Building the Kantorovich potential of three electrons on 12 sites of a triangular lattice

A finite lattice model has three electrons, at most one per site. Along two unit vectors at 60°, the sites are A (3,0), B (0,1), C (1,1), D (2,1), E (0,2), F (1,2), G (2,2), H (0,3), J (1,3), K (2,3), L (0,4), M (0,5):

       A
  B C D
   E F G
    H J K
     L
      M

The Coulomb pair energy 60/r is rounded to w = 60, 35, 30, 23, 20, 17, 17, 15, 14 at squared distances r² = 1, 3, 4, 7, 9, 12, 13, 16, 19. The mean occupations are ρ = A 0.1, B 0.1, C 0.1, D 0.1, E 0.1, F 0.2, G 0.3, H 0.2, J 0.7, K 0.8, L 0.2, M 0.1. A plan is a mixture of configurations (lists of occupied sites) with these means, and V is the least mean repulsion of any plan. No quantum state with these occupations has less.

The pair energies are
   B  C  D  E  F  G  H  J  K  L  M
A 23 35 60 23 30 35 20 23 23 17 14
B    60 30 60 35 23 30 23 17 20 15
C       60 60 60 35 35 30 23 23 17
D          35 60 60 30 35 30 23 17
E             60 30 60 35 23 30 20
F                60 60 60 35 35 23
G                   35 60 60 30 23
H                      60 30 60 30
J                         60 60 35
K                            35 30
L                               60

Given any potential u on the sites, call a configuration's repulsion minus its sum of u its net energy. If c is the lowest of the 220 net energies, averaging gives V ≥ c + Σ u_i ρ_i. Start from the Hartree potential Σ_{j≠i} w_ij ρ_j, rounded: u = A 74, B 72, C 97, D 109, E 102, F 134, G 136, H 121, J 120, K 95, L 115, M 86. The lowest is EGL, with c = 90 − 102 − 136 − 115 = −263, so V ≥ −263 + 328.8 = 65.8.

If every lowest configuration has at most k electrons in a set S, but ρ(S) > k, raising u on S by δ gains δ(ρ(S) − k), until a fuller configuration ties. Each step scans many sets for an S with a large gain. It lists the configurations that are lowest, then one that ties with them soonest and its present net energy.
1. S = JK has ρ = 1.5 but gets none from EGL. FKL has 1 there, at 105 − 134 − 95 − 115 = −239, so δ = 24. Now u = (74, 72, 97, 109, 102, 134, 136, 121, 144, 119, 115, 86), c = −263, V ≥ 101.8.
2. S = ABJK has ρ = 1.7 but gets at most 1 from EGL, FKL. BJK has 3 there, at 100 − 72 − 144 − 119 = −235, so δ = 28/2 = 14. Now u = (88, 86, 97, 109, 102, 134, 136, 121, 158, 133, 115, 86), c = −277, V ≥ 111.6.
3. S = GHJKLM has ρ = 2.3 but gets 2 from BJK, FKL. GHK has 3 there, at 125 − 136 − 121 − 133 = −265, so δ = 12. Now u = (88, 86, 97, 109, 102, 134, 148, 133, 170, 145, 127, 98), c = −301, V ≥ 115.2.
4. S = ACDEFGJ has ρ = 1.6 but gets 1 from BJK, FKL, GHK. CJK has 2 there, at 113 − 97 − 170 − 145 = −299, so δ = 2. Now u = (90, 86, 99, 111, 104, 136, 150, 133, 172, 145, 127, 98), c = −303, V ≥ 116.4.
5. S = AFHJ has ρ = 1.2 but gets 1 from BJK, CJK, DJK, EJK, FKL, GHK. AJK has 2 there, at 106 − 90 − 172 − 145 = −301, so δ = 2. Now u = (92, 86, 99, 111, 104, 138, 150, 135, 174, 145, 127, 98), c = −305, V ≥ 116.8.
6. S = FGJ has ρ = 1.2 but gets 1 from AJK, BJK, CJK, DJK, EJK, FKL, GHK. BGJ has 2 there, at 106 − 86 − 150 − 174 = −304, so δ = 1. Now u = (92, 86, 99, 111, 104, 139, 151, 135, 175, 145, 127, 98), c = −306, V ≥ 117.

The lowest configurations can now be mixed into ρ, and such a plan attains the bound:
probability | configuration | repulsion | sum of u
0.2 | FKL | 35 + 35 + 35 = 105 | 411
0.1 | AJK | 23 + 23 + 60 = 106 | 412
0.1 | BJK | 23 + 17 + 60 = 100 | 406
0.1 | CJK | 30 + 23 + 60 = 113 | 419
0.1 | DJK | 35 + 30 + 60 = 125 | 431
0.1 | EJK | 35 + 23 + 60 = 118 | 424
0.1 | GHJ | 35 + 60 + 60 = 155 | 461
0.1 | GHK | 35 + 60 + 30 = 125 | 431
0.1 | GJM | 60 + 23 + 35 = 118 | 424
Hence V = 0.2·105 + 0.1·106 + 0.1·100 + 0.1·113 + 0.1·125 + 0.1·118 + 0.1·155 + 0.1·125 + 0.1·118 = 117, which is 47.24 below the mean field, Σ_{i<j} w_ij ρ_i ρ_j = 164.24. Relative to that 47.24, the gap was 108% initially, 32% after step 1, 3.8% after step 3 and 0.42% after step 5.